Density-matrix bounds for phosphaethyne (HCP) as the orbital space grows

The model geometry is linear, with these bond lengths in Å: C–P 1.54; C–H 1.08. H(M) is the Coulomb Hamiltonian of 10 electrons in the 5 highest filled orbitals of restricted Hartree–Fock/def2-SVP and the first M − 5 of their MP2 natural virtual orbitals, with 6 inner orbitals (4 a₁, 1 b₁, 1 b₂) kept full. This finite model is defined by its integrals in double precision, and its lower bounds say nothing about the continuum.

Orbitals (C2v labels; main atomic weights; outer means beyond the valence shells):
1 (a₁): σ(C–P); C 2s 44%, P 3s 30%
2 (a₁): σ(C–P, C–H); C 2p 43%, H 1s 29%
3 (a₁): σ on P; P 3p 46%, P 3s 33%
4 (b₁), 5 (b₂): π(C–P); C 2p 50%, P 3p 49%
6 (b₁), 7 (b₂): π*(C–P); P 3p 50%, C 2p 49%
8 (a₁): σ*(C–P); P 3p 43%, C 2s 26%
9 (a₁): σ*(C–H); H 1s 54%, C 2p 20%
10 (a₁): outer σ

E(M) is its lowest singlet eigenvalue, in millihartree (mEh) from the Hartree–Fock determinant Φ, at −378.9854 hartree. How tight are the lower bounds at M = 7, 8, 9 and 10, and does a bound for one space hold in the next?

Energy bounds are rounded outwards (lower ones down, upper ones up), and the tabulated MP2, CCSD and CCSD(T) energies towards E. The gaps and percentages that follow come from the printed numbers.

⟨H⟩ is linear in the one- and two-electron density matrices (the moments), so its minimum under conditions that every state obeys is a lower bound, here certified in interval arithmetic. The minimizing moments are called the optimum. With annihilators a, occupations n = a†a and their total N, ⟨B†B⟩ ≥ 0 for any linear combination B of monomials aa (D), a†a† (Q) or a†a (G). For aaa (T1) or a†aa (T2), the three-electron terms cancel in ⟨B†B + BB†⟩ ≥ 0. The moments are spin-invariant, and obey the sum rules ⟨X(N − 10)⟩ = ⟨XS_z⟩ = 0 for X = 1 or a†a.

The MP2 occupations of orbitals 6 to 10 are 0.071, 0.071, 0.029, 0.016, 0.0095. Full CI gives the trial states Ψ, which are numerically exact.
M | determinants | totally symmetric singlet functions | distinct moments | E ≤
7 | C(7,5)² = 441 | 60 | 209 | −71.896
8 | C(8,5)² = 3,136 | 328 | 352 | −103.813
9 | C(9,5)² = 15,876 | 1,436 | 570 | −124.067
10 | C(10,5)² = 63,504 | 5,180 | 890 | −134.486

Lower bounds, each with its gap over the correlation energy −E(M) and its seconds:
M | DQ | DQG | DQG+T1 | DQG+T1+T2
7 | −245.0 (241%, 0.1) | −75.30 (4.7%, 0.2) | −74.54 (3.7%, 0.4) | −72.638 (1.0%, 1.6)
8 | −566 (445%, 0.2) | −113.24 (9.1%, 0.3) | −109.60 (5.6%, 0.7) | −104.660 (0.82%, 3.5)
9 | −915 (638%, 0.3) | −146.5 (18%, 0.6) | −133.67 (7.7%, 1.5) | −125.155 (0.88%, 10)
10 | −1870 (1290%, 0.8) | −164.6 (22%, 1.3) | −147.65 (9.8%, 3.2) | −135.707 (0.91%, 26)

At M = 7 (moments are uncertified), the DQG optimum violates T1, for example on orbitals 3 [σ on P], 4, 5 [π(C–P)] and 6, 7 [π*(C–P)]. Take B₁ = a₆↑a₅↓a₅↑, B₂ = a₆↑a₃↓a₃↑, B₃ = a₇↓a₅↑a₄↑ and B₄ = a₆↑a₄↓a₄↑, with {B₂†, B₃} = 0 (braces are anticommutators).
rounded mean of | Ψ | DQG
{B₁†, B₁} = n₅↑n₅↓n₆↑ + (1−n₅↑)(1−n₅↓)(1−n₆↑) = 1 − n₅↑ − n₅↓ − n₆↑ + n₅↑n₅↓ + n₅↑n₆↑ + n₅↓n₆↑ | 0.0443 | 0.0483
{B₂†, B₂} = n₃↑n₃↓n₆↑ + (1−n₃↑)(1−n₃↓)(1−n₆↑) | 0.0391 | 0.0409
{B₃†, B₃} = n₄↑n₅↑n₇↓ + (1−n₄↑)(1−n₅↑)(1−n₇↓) | 0.0102 | 0.0089
{B₄†, B₄} = n₄↑n₄↓n₆↑ + (1−n₄↑)(1−n₄↓)(1−n₆↑) | 0.0036 | 0.0017
{B₁†, B₂} = [n₆↑ + (1−n₆↑)]a†₅↑a†₅↓a₃↓a₃↑ = a†₅↑a†₅↓a₃↓a₃↑ | 0.0068 | 0.0079
{B₁†, B₃} = −[n₅↑ + (1−n₅↑)]a†₅↓a†₆↑a₇↓a₄↑ = −a†₅↓a†₆↑a₇↓a₄↑ | 0.0170 | 0.0199
{B₁†, B₄} = [n₆↑ + (1−n₆↑)]a†₅↑a†₅↓a₄↓a₄↑ = a†₅↑a†₅↓a₄↓a₄↑ | 0.0044 | 0.0023
{B₂†, B₄} = [n₆↑ + (1−n₆↑)]a†₃↑a†₃↓a₄↓a₄↑ = a†₃↑a†₃↓a₄↓a₄↑ | 0.0068 | 0.0079
{B₃†, B₄} = [n₄↑ + (1−n₄↑)]a†₅↑a†₇↓a₆↑a₄↓ = a†₅↑a†₇↓a₆↑a₄↓ | 0.0017 | 0.0025
For B = B₁ − B₂ − 3B₃ + 3B₄, the last column gives ⟨B†B + BB†⟩ = 0.0483 + 0.0409 + 9×0.0089 + 9×0.0017 − 2×0.0079 − 6×0.0199 + 6×0.0023 − 6×0.0079 − 18×0.0025 = −0.0292, against 0.0470 in Ψ. Alone, this 4×4 block gives E ≥ −75.27, closing 0.9% of the gap.

At M = 7, the DQG optimum violates T2, for example on orbitals 4, 5 [π(C–P)] and 6, 7 [π*(C–P)]. Take B₁ = a†₅↓a₇↑a₄↑ and B₂ = a†₇↓a₇↑a₆↑.
rounded mean of | Ψ | DQG
{B₁†, B₁} = n₄↑(1−n₅↓)n₇↑ + (1−n₄↑)n₅↓(1−n₇↑) = n₅↓ − n₄↑n₅↓ + n₄↑n₇↑ − n₅↓n₇↑ | 0.0412 | 0.0463
{B₂†, B₂} = n₆↑n₇↑(1−n₇↓) + (1−n₆↑)(1−n₇↑)n₇↓ | 0.0071 | 0.0061
{B₁†, B₂} = [n₇↑ + (1−n₇↑)]a†₄↑a†₇↓a₆↑a₅↓ = a†₄↑a†₇↓a₆↑a₅↓ | −0.0170 | −0.0199
In the last column the cross term's size exceeds the Cauchy–Schwarz limit √(0.0463×0.0061) = 0.0168. For B = B₁ + 2B₂, ⟨B†B + BB†⟩ = 0.0463 + 4×0.0061 − 4×0.0199 = −0.0089, against 0.0016 in Ψ. Alone, this 2×2 block gives E ≥ −75.19, closing 3.2% of the gap.

At M = 8, the DQG optimum violates T1, for example on orbitals 3 [σ on P], 4 [π(C–P)] and 6 [π*(C–P)]. Take B₁ = a₄↑a₃↓a₃↑ and B₂ = a₆↓a₆↑a₄↑.
rounded mean of | Ψ | DQG
{B₁†, B₁} = n₃↑n₃↓n₄↑ + (1−n₃↑)(1−n₃↓)(1−n₄↑) = 1 − n₃↑ − n₃↓ − n₄↑ + n₃↑n₃↓ + n₃↑n₄↑ + n₃↓n₄↑ | 0.9496 | 0.9465
{B₂†, B₂} = n₄↑n₆↑n₆↓ + (1−n₄↑)(1−n₆↑)(1−n₆↓) | 0.0039 | 0.0028
{B₁†, B₂} = [n₄↑ + (1−n₄↑)]a†₃↑a†₃↓a₆↓a₆↑ = a†₃↑a†₃↓a₆↓a₆↑ | −0.0393 | −0.0569
In the last column the cross term's size exceeds the Cauchy–Schwarz limit √(0.9465×0.0028) = 0.0515. For B = B₁ + 14B₂, ⟨B†B + BB†⟩ = 0.9465 + 196×0.0028 − 28×0.0569 = −0.0979, against 0.6136 in Ψ. Alone, this 2×2 block gains next to nothing.

At M = 8, the DQG optimum violates T2, for example on orbitals 3 [σ on P], 4 [π(C–P)], 6 [π*(C–P)] and 8 [σ*(C–P)]. Take B₁ = a†₈↓a₆↓a₃↑ and B₂ = a†₃↓a₄↓a₃↑.
rounded mean of | Ψ | DQG
{B₁†, B₁} = n₃↑n₆↓(1−n₈↓) + (1−n₃↑)(1−n₆↓)n₈↓ = n₈↓ + n₃↑n₆↓ − n₃↑n₈↓ − n₆↓n₈↓ | 0.0361 | 0.0434
{B₂†, B₂} = n₃↑(1−n₃↓)n₄↓ + (1−n₃↑)n₃↓(1−n₄↓) | 0.0057 | 0.0022
{B₁†, B₂} = [n₃↑ + (1−n₃↑)]a†₃↓a†₆↓a₈↓a₄↓ = a†₃↓a†₆↓a₈↓a₄↓ | −0.0111 | −0.0118
In the last column the cross term's size exceeds the Cauchy–Schwarz limit √(0.0434×0.0022) = 0.0098. For B = B₁ + 3B₂, ⟨B†B + BB†⟩ = 0.0434 + 9×0.0022 − 6×0.0118 = −0.0076, against 0.0208 in Ψ. Alone, this 2×2 block gives E ≥ −113.22, closing 0.2% of the gap.

The best bounds enclose the fall in E at each step. The last two columns name the first trial state that lies below the smaller space's lower bound.
step | at least | at most | undercuts DQG | undercuts DQ
7 → 8 | −72.638 − (−103.813) = 31.175 | −71.896 − (−104.660) = 32.764 | M = 8 | none here
8 → 9 | −104.660 − (−124.067) = 19.407 | −103.813 − (−125.155) = 21.342 | M = 9 | none here
9 → 10 | −125.155 − (−134.486) = 9.331 | −124.067 − (−135.707) = 11.64 | none here | none here
So a bound does not carry over: the best one for M = 7, 8 or 9 is provably false in the next space.

Floating-point approximations, and the side of E(M) on which the bounds put them:
M | MP2 | CCSD | CCSD(T)
7 | −59.3 above | −70.46 above | −71.03 above
8 | −96.4 above | −101.6 above | −102.49 above
9 | −114.1 above | −121.5 above | −122.62 above
10 | −124.7 above | −131.6 above | −132.93 above
With all 26 virtual orbitals, MP2 gives −247.2.